Ground-state conditions on ⟨Z⟩ for the mixed-field Ising antiferromagnet on a bond-depleted triangular lattice, J = (0.6, 1, 0.3, 0.5), g = 1, h = 1.5

Spins 1/2 with Pauli matrices X, Y, Z sit on an infinite triangular lattice with 1/12 of its bonds removed. Its 2D cell has four sites (A1, A2, B1, B2), and B2(−1,1) is B2 shifted by (−1,1) cells. Each cell's eleven bonds form four symmetry classes:
class 1, J₁ = 0.6: A1–B1, A1–B2(−1,1), A2–B1(1,−1), A2–B2 (making squares)
class 2, J₂ = 1: A1–B1(1,0), A1–B2, A2–B1, A2–B2(−1,0) (making squares)
class 3, J₃ = 0.3: B1–B2(−1,0) (making dimers)
class 4, J₄ = 0.5: A1–A2, A1–A2(0,1) (making chains)
H = Σ J ZᵢZⱼ − h Σ Xᵢ − g Σ Zᵢ counts each bond once, with g = 1 and h = 1.5. Bound m(B), the mean of ⟨Z⟩ over the B sites, from both sides, for every periodic state that has the least energy per site, e.

Bounds and ranges are rounded outwards (lower ends down, upper ends up). Widths and percentages come from the printed numbers.

Let z₁, z₂, z₃, z₄ be the means of ⟨ZZ⟩ over each class, x(A), x(B) those of ⟨X⟩ over each letter's sites and m(A), m(B) those of ⟨Z⟩ over each letter's sites. Then e = 0.6 z₁ + z₂ + 0.075 z₃ + 0.25 z₄ − 0.75 x(A) − 0.75 x(B) − 0.5 m(A) − 0.5 m(B). A ground state is stationary, ⟨[H, O]⟩ = 0 for any local O. It is also stable, ⟨P†[H, P]⟩ ≥ 0, as no local operator P can lower its energy (Bratteli–Kishimoto–Robinson). Both conditions are linear in the state, so they survive averaging over symmetries.

Call B1 site 0 and its neighbours A1, A2(−1,1), A2, A1(−1,0), B2(−1,0) sites 1 to 5. Then
  [H, Z₀]/2i = 1.5 Y₀
  [H, Y₀]/2i = X₀ − 1.5 Z₀ − 0.6 X₀Z₁ − 0.6 X₀Z₂ − X₀Z₃ − X₀Z₄ − 0.3 X₀Z₅
For P = aZ₀ + ibY₀, stability reads a²(1.5 x(B)) + 2ab(1.5) + b²(m(B) + 1.5 x(B) − 1.2 z₁ − 2z₂ − 0.3 z₃) ≥ 0 for all real a and b. In particular a = ±b gives 3x(B) + m(B) − 1.2 z₁ − 2z₂ − 0.3 z₃ + 3 ≥ 0 and 3x(B) + m(B) − 1.2 z₁ − 2z₂ − 0.3 z₃ − 3 ≥ 0.
Stationarity of Y₀Z₁, with equivalent strings merged, is
  −0.6 x(B) + ⟨X₀Z₁⟩ + 1.5 ⟨Y₀Y₁⟩ − 1.5 z₁ − 0.6 ⟨X₀Z₁Z₂⟩ − ⟨X₀Z₁Z₃⟩ − ⟨X₀Z₁Z₄⟩ − 0.3 ⟨X₀Z₁Z₅⟩ = 0.

Any state bounds e from above. These repeat a unit along the given cell vectors, perhaps with commuting or disjoint gates on top, so that interval arithmetic can evaluate them on the infinite lattice.
optimized unit | repeated by | e ≤
four unentangled spins | (1,0) (0,1) | −1.7935
four spins with 11 commuting gates exp(−iθSᶻSᶻ), one a bond, in local axes | (1,0) (0,1) | −1.8285
one 16-site cluster | (2,0) (0,2) | −1.8261
one 16-site cluster joined by three 4-site gates | (2,0) (0,2) | −1.8335

The matrix ⟨P†Q⟩ over any list of operators is positive semidefinite in every state. A ground state averaged over symmetries keeps its energy, so entries can be equated under translations and 4 point operations, and many vanish or coincide by spin symmetries and time reversal. Optimizing over the remaining entries, or moments, is a semidefinite program, whose dual certificate is verified in interval arithmetic. Lists are centred on A1 and B1, with 1 included, and reach is the sum of an operator's sites' distances from the centre, in bonds. This positivity uses X, Y, Z to reach 1 (21+18); H's own bond strings to reach 3 (27+25); other Pauli strings on bonds to reach 1 (48+40). Stability uses X, Y, Z to reach 1 (21+18); bond strings to reach 1 (54+45). The equations come from those short products O of two listed operators whose commutator needs no new moment. Each row minimizes and maximizes m(B), and also e where no trial energy is assumed.
row | constraints | moments | equations | m(B) | width, of the possible 2 | e | seconds for m(B)
1 | positivity, and e at most the unentangled state's | 670 | 0 | −0.601 to 0.936 | 77% | ≥ −1.8600 | 0.8
2 | positivity, and e at most the best trial state's | 670 | 0 | −0.223 to 0.842 | 53% | ≥ −1.8600 | 1
3 | positivity and stationarity, with no trial state | 670 | 38 | −0.945 to 0.856 | 90% | −1.8584 to 3.1577 | 0.7
4 | row 3, and stability for P on one site | 670 | 38 | −0.661 to 0.833 | 75% | −1.8584 to −1.5971 | 0.8
5 | row 3, and stability for sums of one-site operators | 814 | 64 | −0.612 to 0.803 | 71% | −1.8557 to −1.6931 | 1
6 | row 5, with bond strings in those sums | 1488 | 171 | −0.557 to 0.783 | 67% | −1.8514 to −1.7502 | 5
7 | row 6 without stationarity | 1488 | 0 | −0.565 to 0.787 | 68% | −1.8562 to −1.7401 | 5
8 | row 6, and e at most the best trial state's | 1488 | 171 | −0.025 to 0.778 | 40% | ≥ −1.8514 | 5
9 | row 8 with longer lists | 3455 | 211 | 0.267 to 0.769 | 25% | ≥ −1.8412 | 39

Row 9 takes X, Y, Z to reach 2 (57+51); H's own bond strings to reach 5 (67+60); other Pauli strings on bonds to reach 2 (88+72) for positivity. The trial energy alone (row 2) leaves a window of 1.065, stability and stationarity alone (row 6) leave 1.34, and together (row 8) they leave 0.803. With no wavefunction at all, the conditions prove e ≤ −1.7502, which is weaker than even the unentangled state.

The rows' certificates aren't printed. Row 9 gives the best lower bound on e, and a trial state the best upper one. So −1.8412 ≤ e ≤ −1.8335, which is 0.0400 to 0.0477 below the unentangled state's −1.7935. Diagonalizing 16 sites with periods (2,−2) (1,1) gives an uncertified −1.8366.
The result is 0.267 ≤ m(B) ≤ 0.769, from row 9. The unentangled state has 0.876, which is ruled out, and the best trial state has 0.749. Row 8 also bounds other symmetry-averaged means:
mean | proved range
z₁ | −0.477 to −0.247
z₂ | −0.505 to −0.322
z₃ | 0.173 to 0.634
ZZ on A1–A2(1,0) (2 steps apart) | 0.174 to 0.461
ZZ on A1–B1(0,1) (2 steps apart) | −0.455 to 0.114

At other fields, row 6 needs no trial state to give:
h | m(B) | e | width of e's range, relative to its lower end
0.5 | −0.966 to 0.990 | −1.3416 to −0.8110 | 40%
1 | −0.850 to 0.938 | −1.5338 to −1.2873 | 16%
2 | 0.120 to 0.465 | −2.2642 to −2.2292 | 1.5%
2.5 | 0.183 to 0.262 | −2.7181 to −2.6986 | 0.72%
3.5 | 0.154 to 0.165 | −3.6668 to −3.6590 | 0.21%